Combining N-representability conditions on a budget: 6 electrons in 5 orbitals of the molecule CC1OC1=N

The molecule C₃H₅NO (SMILES CC1OC1=N, with its heavy atoms numbered from the left). Bond lengths in Å: O–C4 1.34; C4–N 1.23. We keep 6 electrons in 5 atom-centred combinations of RHF/6-31G orbitals, and freeze the other 32. They are 1 = sp(O→C4), 2 = sp(C4→O), 3 = p(O), 4 = p(C4), 5 = p(N).

H = Σ h_pq E_pq + ½ Σ (pq|rs)(E_pq E_rs − δ_qr E_ps), where E_pq = a_p†a_q + b_p†b_q, and a and b annihilate up and down electrons. Our bounds are for this finite model, defined by these rounded integrals, with h_pq = h_qp, (pq|rs) = (qp|rs) = (rs|pq) and all others zero. All energies are in millihartree.
h11 = −3513, h22 = −2738, h33 = −3009, h44 = −2403, h55 = −1850, h12 = −579, h14 = 1, h25 = 1, h34 = −116, h35 = 3, h45 = −135
(11|11) = 1022, (11|22) = 539, (11|33) = 775, (11|44) = 399, (11|55) = 235, (22|22) = 795, (22|33) = 423, (22|44) = 624, (22|55) = 346, (33|33) = 787, (33|44) = 341, (33|55) = 206, (44|44) = 652, (44|55) = 362, (55|55) = 721
(12|12) = 16, (13|13) = 71, (14|14) = 1, (15|15) = 1, (23|23) = 5, (24|24) = 65, (25|25) = 2, (34|34) = 3, (35|35) = 1, (45|45) = 6
(11|12) = 13, (11|35) = 7, (11|45) = −11, (22|12) = 36, (22|34) = 4, (22|35) = 2, (22|45) = −19, (33|12) = −3, (33|34) = −6, (33|35) = 7, (33|45) = −8, (44|12) = 12, (44|34) = −4, (44|35) = 1, (44|45) = −12, (55|12) = −9, (55|34) = −7, (55|35) = 8, (55|45) = −15
(12|34) = 5, (12|35) = −1, (13|14) = 4, (13|15) = 1, (13|23) = 5, (13|24) = 16, (13|25) = −2, (14|23) = 2, (14|24) = 3, (15|25) = −1, (23|24) = 9, (23|25) = −1, (24|25) = −6, (34|35) = −1, (35|45) = −1

What is the best lower bound on the energy E of the lowest singlet that we can find, if the conditions that we add to P, Q and G may cost 1000 in all? The variational 2-RDM (two-electron reduced density matrix) lower bound, or bootstrap, is a semidefinite program. Its unknowns are the one- and two-body moments (expectation values), and it minimizes ⟨H⟩ under conditions that the true state meets. The moments that it finds, the minimizer, need not be those of any state. They can be taken real, and averaged over spin rotations. We start with the sum rules ⟨N⟩ = 6, ⟨E_pq N⟩ = 6⟨E_pq⟩ and ⟨S²⟩ = 0, and with ⟨O†O⟩ ≥ 0 for every O that removes two electrons (the P condition), adds two (Q) or moves one (G).

For orbital 1, say, α1 = a1†a1, β1 = b1†b1, α1′ = 1 − α1, n1 = E11, m1 = 2 − n1, q1 = n1 − 1, S1 is its spin, and z1 and s1 project on zero and single occupation. A configuration lists the number of electrons in each orbital. The upper bound comes from a trial state, here the lowest singlet eigenvector, at −11150.124. Its main configurations, with their weights rounded down, are 11211 31.3%, 20211 19.4%, 11202 12.3%, 20202 7.0%, 02211 6.5%, 11220 4.0%. Numbers are computed in floating point unless they are called proved. Proved bounds are rounded outwards. Unproved energies and gains can be off by 1 in their last digit, as we round them so that they add up. Working uses the printed numbers, an expectation value given without working uses the unrounded moments, and a 0 may be a small number rounded.

P, Q and G give −11151.209, which leaves a gap of 1.085. We show a few of the moments, rounded, in units of 10⁻⁵. We mostly pick ones that differ a lot from the trial state's, or that a test below depends on.
moment | meaning | trial state | minimizer
s1 | sp(O→C4) singly occupied | 53480 | 53707
s2 | sp(C4→O) singly occupied | 53480 | 53764
s4 | p(C4) singly occupied | 63291 | 63595
m3q5 | holes in p(O) times excess electrons in p(N) | 6149 | 6166
S1·S5 | spin correlation of sp(O→C4) and p(N) | 879 | 1636
S2·S5 | spin correlation of sp(C4→O) and p(N) | −920 | −1691
E13² | a pair from p(O) to sp(O→C4) | −893 | −1313
Against the trial state, the minimizer changes the terms of H that move no electrons by −2.02. Among the others, it saves most on moving a pair from p(O) to sp(O→C4) (−0.30), then a pair from sp(C4→O) to p(C4) (−0.15).

Erdahl's T1 condition is ⟨O†O + OO†⟩ ≥ 0 for any sum O of products of three annihilators. The three-body terms cancel. T2 is like T1, but for products of a creator followed by two annihilators. The negative eigenvalues of the whole T1 matrix, over spin orbitals, add up to −1534 in those units, with most weight on products of the orbitals 145 (11%), 122 (10%), 125 (8%) and 245 (7%). Those of T2 add up to −9041, led by 2†45 (5%), 4†12 (5%), 5†12 (4%) and 1†45 (4%).

To find the numbered tests, we scan thousands of simple inequalities at the minimizer, and pick a few that it breaks, favouring short ones with a large estimated gain.

(1) X = q1 + q2, the electrons in sp(O→C4) and sp(C4→O) less 2, takes integer values, so X² ≥ X.
⟨X⟩ = ⟨q1 + q2⟩ = 24636 + (−24535) = 101
⟨X²⟩ = ⟨2 − s1 − s2 + 2 q1q2⟩ = 200000 − 53707 − 53764 + 2(−46234) = 61
⟨½X(X − 1)⟩ = ½(61) − ½(101) = −20, which is impossible. The trial state gives 31.

(2) An odd number of electrons in p(O) and p(N) leaves a net spin. With Y = m3 − 2 q4 − q5 and T = S3 + S5, Y + 2Tz is odd, so its square is at least 1, and averaging over rotations gives 3Y² + 4T² ≥ 3.
⟨Y²⟩ = ⟨5 + m3 + 2 z3 − 4 s4 − s5 − 4 m3q4 − 2 m3q5 + 4 q4q5⟩ = 500000 + 12790 + 2(141) − 4(63595) − 64128 − 4(6724) − 2(6166) + 4(−29754) = 36320
⟨T²⟩ = ⟨¾ s3 + ¾ s5 + 2 S3·S5⟩ = ¾(12507) + ¾(64128) + 2(−4891) ≈ 47694
⟨3Y² + 4T² − 3⟩ = 3(36320) + 4(47694) − 300000 = −264, which is impossible. The trial state gives 479. Mixing in 264/743 ≈ 36% of the trial state would repair it, so alone it can close at most that much of the gap.

(3) This tests the amplitude for moving two electrons from sp(O→C4) and p(C4) to sp(C4→O) and p(N) with the T1 operators u = a1a2b2, v = a1b3a4 and w = a2b3a5, writing (u,v) for ⟨u†v + vu†⟩.
(u,u) = ⟨α1α2β2 + α1′α2′β2′⟩ = ⟨½ − ½ s2 + ½ q1q2⟩ = 1
(v,v) = ⟨α1β3α4 + α1′β3′α4′⟩ = ⟨¼ + ¼ q1 + ¼ q4 − ¼ q1m3 + ¼ q1q4 − ¼ m3q4 − ⅓ S1·S3 + ⅓ S1·S4 − ⅓ S3·S4⟩ = 27132
(w,w) = ⟨α2β3α5 + α2′β3′α5′⟩ = ⟨¼ + ¼ q2 + ¼ q5 − ¼ q2m3 + ¼ q2q5 − ¼ m3q5 − ⅓ S2·S3 + ⅓ S2·S5 − ⅓ S3·S5⟩ = 23826
(u,v) = ⟨−a2†b2†b3a4⟩ = ⟨−½ E23E24⟩ = 188
(u,w) = ⟨a1†b2†b3a5⟩ = ⟨⅙ E13E25 + ⅓ E23E15⟩ = −330
(v,w) = ⟨a2†a5†a4a1⟩ = ⟨⅙ E21E54 − ⅙ E51E24⟩ = 20889
For O = 18u − v + w, (O,O) = 324(1) + 27132 + 23826 − 36(188) + 36(−330) − 2(20889) = −9144, which is impossible. The trial state gives 5973. So alone it can close at most 9144/15117 ≈ 60% of the gap.

Braces limit O to some orbitals. Three sets in braces give the orbitals for each of O's three factors. We can ask that a few orbitals have a positive reduced density matrix, with only the electron numbers and spins that the other orbitals can complete. Its higher moments are new unknowns, shared with any other condition on those orbitals.
A condition's cost is its number of Lagrange multipliers: one for an equation or inequality, and r(r + 1)/2 for each spin block with r rows, which makes 1000 for P, Q and G. Its least eigenvalue is that of its matrix at the current minimizer, in the moments' units, with a row for each distinct product of operators. Its gain is the rise in the bound when we add it and solve again. A density matrix has a row for each allowed state. Higher moments are chosen to make the least eigenvalue as large as possible, even where kept conditions share them.
These are the candidates, each tried on its own. Some come from the tests. The others are of types drawn at random, with any orbitals picked from many choices for a large estimated gain, at this minimizer or at the one with another candidate added.
condition | cost | least eigenvalue | gain
(a) (3) alone | 1 | – | 0.030
(b) (2) alone | 1 | – | 0.007
(c) T2 on {1,2} | 39 | 17 | 0.000
(d) T1 on {1,2}{1,2}{2,3,4,5} | 111 | −109 | 0.220
(e) T1 on {1,2,3,4} | 220 | −53 | 0.232
(f) T2 on {1,2,3,4,5}†{1,2}{1,2} | 225 | −81 | 0.286
(g) T2 on {2,3,4,5}†{2}{1,2,5} | 246 | −89 | 0.308
(h) density matrix of {2,3,4,5} | 475 | −8.3 | 0.931

Do the gains add? We try some pairs.
conditions | cost | sum of their gains | gain together
(a) and (c) | 40 | 0.030 | 0.030
(a) and (e) | 221 | 0.262 | 0.232
(b) and (d) | 112 | 0.227 | 0.220
(b) and (e) | 221 | 0.239 | 0.232
(b) and (h) | 476 | 0.938 | 0.931
(c) and (d) | 150 | 0.220 | 0.220
(c) and (e) | 259 | 0.232 | 0.232
(c) and (f) | 264 | 0.286 | 0.286
(c) and (g) | 285 | 0.308 | 0.308
(c) and (h) | 514 | 0.931 | 0.931
(d) and (g) | 357 | 0.528 | 0.353
(f) and (h) | 700 | 1.217 | 0.931
Of these pairs, (f) and (h) overlap most, by 0.286. No pair gains much more than its parts.

These are all the combinations that fit the budget and leave no room for another candidate.
conditions | cost | sum of their gains | gain together
(a), (b), (c), (d), (e), (f) and (g) | 843 | 1.083 | 0.420
(a), (b), (c), (d), (e) and (h) | 847 | 1.420 | 0.934
(a), (b), (c), (d), (f) and (h) | 852 | 1.474 | 0.934
(a), (b), (c), (d), (g) and (h) | 873 | 1.496 | 0.934
(a), (b), (c), (e), (f) and (h) | 961 | 1.486 | 0.931
(a), (b), (c), (e), (g) and (h) | 982 | 1.508 | 0.931
(a), (b), (c), (f), (g) and (h) | 987 | 1.562 | 0.931
We keep (a), (b), (c), (d), (e) and (h). Adding up the separate gains would have chosen (a), (b), (c), (f), (g) and (h), and lost 0.003.

The gap is now 0.151. What is still wrong with the minimizer?
moment | meaning | trial state | minimizer
m3 | holes in p(O) | 12768 | 12815
S1·S2 | spin correlation of sp(O→C4) and sp(C4→O) | −40060 | −40101
S3·S4 | spin correlation of p(O) and p(C4) | −4407 | −4430
E43 | an electron from p(O) to p(C4) | 36207 | 36242
E53 | an electron from p(O) to p(N) | −29328 | −29359
Against the trial state, the minimizer changes the terms of H that move no electrons by −0.232. Among the others, it saves most on moving an electron from p(O) to p(C4) (−0.098).

The negative eigenvalues of T1 add up to −62, led by 255 (11%), 122 (11%), 245 (9%) and 112 (8%). Those of T2 add up to −626, led by 2†12 (6%), 1†12 (6%), 4†12 (5%) and 5†14 (5%).

T2′ extends T2 by letting each of its two squares add its own single annihilators, on any of the same orbitals, to O.
Leaving out each addition in turn would lose 0.000, 0.000, 0.000, 0.003, 0.000 and 0.575. So T1 on {1,2,3,4}, for one, could now be dropped. For comparison, P, Q and G would leave 0.241 with all of T1 at a cost of 875, or 0.007 with all of T2′ at a cost of 10455.

For the conditions that we kept, the Lagrange multipliers write H as a constant plus terms with nonnegative expectation values (a sum-of-squares certificate, too long to print). Rounding them and the trial state, checking in exact arithmetic and rounding the result outwards proves −11150.275 ≤ E ≤ −11150.124.
Evaluating the certificate in the trial state shows where the remaining gap is, rounded so as to add up: 0.001 in P, 0.017 in Q, 0.128 in G, 0.003 in T1 on {1,2}{1,2}{2,3,4,5} and 0.002 in the density matrix of {2,3,4,5}. The other conditions have under 0.001 each.